The transverse-field Ising model on a 10-site fragment of the face-centred cubic lattice, at Γ = 1.5

With Pauli matrices on 10 sites, H = C − Γ Σ Xᵢ and C = Σ J ZᵢZⱼ over 18 bonds:
J = 1 on 1–2, 1–3, 1–4, 2–3, 2–4, 3–4, 3–6, 3–7, 4–7, 5–6, 5–8, 5–9, 6–8, 6–9, 6–10, 7–10, 8–9, 9–10
Bound the lowest energy E₀.

Bounds are rounded outwards (lower ones down, upper ones up), and the values g(b) are rounded down before they are summed. Errors come from the printed bounds.

C is least, −10, in 2 configurations, such as {1,2,6,7,9} down, which frustrates 1–2, 3–4, 5–8, 6–9. So −10 − 10×1.5 = −25 ≤ E₀ ≤ −15, the energy with every X = 1. Give each site half of its bonds' energy, of size at most ½Σ|J|. Xᵢ anticommutes with that, so E₀ ≥ −6×√(1.5² + 1.5²) − 2×√(1.5² + 2²) − 2×√(1.5² + 2.5²) ≥ −23.559. That ignores frustration. Sharing out only 0.55C, and bounding the rest by C's minimum, E₀ ≥ −0.45×10 − 6×√(1.5² + 0.825²) − 2×√(1.5² + 1.1²) − 2×√(1.5² + 1.375²) ≥ −22.562.

No off-diagonal element is positive, so E₀ ≥ min Hψ/ψ over configurations, for any ψ > 0 (Barta). Take ψ = r^(C/2) with r = 0.781. If flipping site i raises C by 2bᵢ, then Hψ/ψ = Σ g(bᵢ) with g(b) = −b/2 − 1.5×0.781ᵇ, which is at least −2.936 at b = 5, −2.559 at 4, −2.215 at 3, −1.915 at 2, −1.672 at 1, −1.5 at 0, −1.421 at −1, −1.46 at −2, −1.649 at −3, −2.032 at −4, −2.663 at −5. The worst configuration at each value of C:
C | configurations | down spins of the worst | Hψ/ψ
−10 | 2 | {1,2,6,7,9} | 4g(3) + 2g(2) + 4g(1) ≥ −19.378
−8 | 16 | {1,6,7,9} | 4g(3) + g(2) + 3g(1) + g(0) + g(−1) ≥ −18.712
−6 | 66 | {1,2,6,7} | g(5) + 2g(3) + g(2) + 3g(1) + 2g(−1) + g(−2) ≥ −18.599
−4 | 160 | {1,6,7} | g(5) + 2g(3) + 2g(1) + g(0) + 3g(−1) + g(−2) ≥ −17.933
−2 | 238 | {6,7,9} | 3g(3) + g(2) + 2g(1) + g(−1) + g(−2) + 2g(−3) ≥ −18.083
0 | 208 | {5,6,7,9} | 3g(3) + g(1) + g(0) + 2g(−1) + g(−2) + 2g(−3) ≥ −17.417
2 | 110 | {6,7} | g(5) + g(3) + g(1) + 3g(−1) + 2g(−2) + 2g(−3) ≥ −17.304
4 | 80 | {1,2,7} | g(3) + g(2) + 3g(1) + g(−1) + 2g(−3) + g(−4) + g(−5) ≥ −18.56
6 | 78 | {1,7} | 2g(3) + g(0) + 3g(−1) + 2g(−3) + g(−4) + g(−5) ≥ −18.186
8 | 32 | {1,4} | g(2) + 2g(1) + 2g(−1) + 3g(−3) + g(−4) + g(−5) ≥ −17.743
10 | 14 | {4} | g(4) + 3g(−1) + 4g(−3) + g(−4) + g(−5) ≥ −18.113
12 | 16 | {1} | g(3) + g(−1) + g(−2) + 5g(−3) + g(−4) + g(−5) ≥ −18.036
14 | 2 | {1,2,3,4,7} | 2g(−1) + 6g(−3) + 2g(−4) ≥ −16.8
18 | 2 | {} | 6g(−3) + 2g(−4) + 2g(−5) ≥ −19.284
So Barta's bound is E₀ ≥ −19.378.

The eigenvector certifies −17.21576 ≤ E₀ ≤ −17.21575. It has mean X ≈ 0.87, and weight ≈ 0.054 on the 2 minima of C. Optimized Barta and Rayleigh bounds, with sizes counted after symmetry, and errors from that upper end relative to the 2.21575 that it gains below −15:
  log ψ ∝ C (1 parameter): −19.365 (97.0%) and −17.081 (6.1%)
  a weight per bond (8 parameters): −18.082 (39%) and −17.144 (3.2%)
  + ZᵢZⱼ at distance 2 (13 parameters): −17.538 (15%) and −17.2082 (0.34%)
  + all ZᵢZⱼ (17 parameters): −17.456 (11%) and −17.2126 (0.14%)
  + any function of each bᵢ (24 parameters): −17.330 (5.2%) and −17.2144 (0.061%)
Minimizing ⟨H⟩ subject only to ⟨O†O⟩ ≥ 0 needs no enumeration. It gives −17.432 (9.8%; 55 moments) with O spanned by 1 and single Paulis, −17.432 (9.8%; 132 moments) with bond ZZ too and −17.2229 (0.32%; 835 moments, 0.5 s) with all bond strings.

The two simple lower bounds at other fields, each retuned, with wC shared out among the sites and the rest bounded by C's minimum:
Γ | w | anticommutation ≥ | r | Barta ≥ | E₀ ≤
0.25 | 0.1 | −12.10 | 0.53 | −10.82 | −10.19
1 | 0.35 | −18.38 | 0.723 | −15.45 | −13.28
3 | 1 | −35.15 | 0.8661 | −32.70 | −31.21
10 | 1 | −101.69 | 0.9532 | −100.95 | −100.41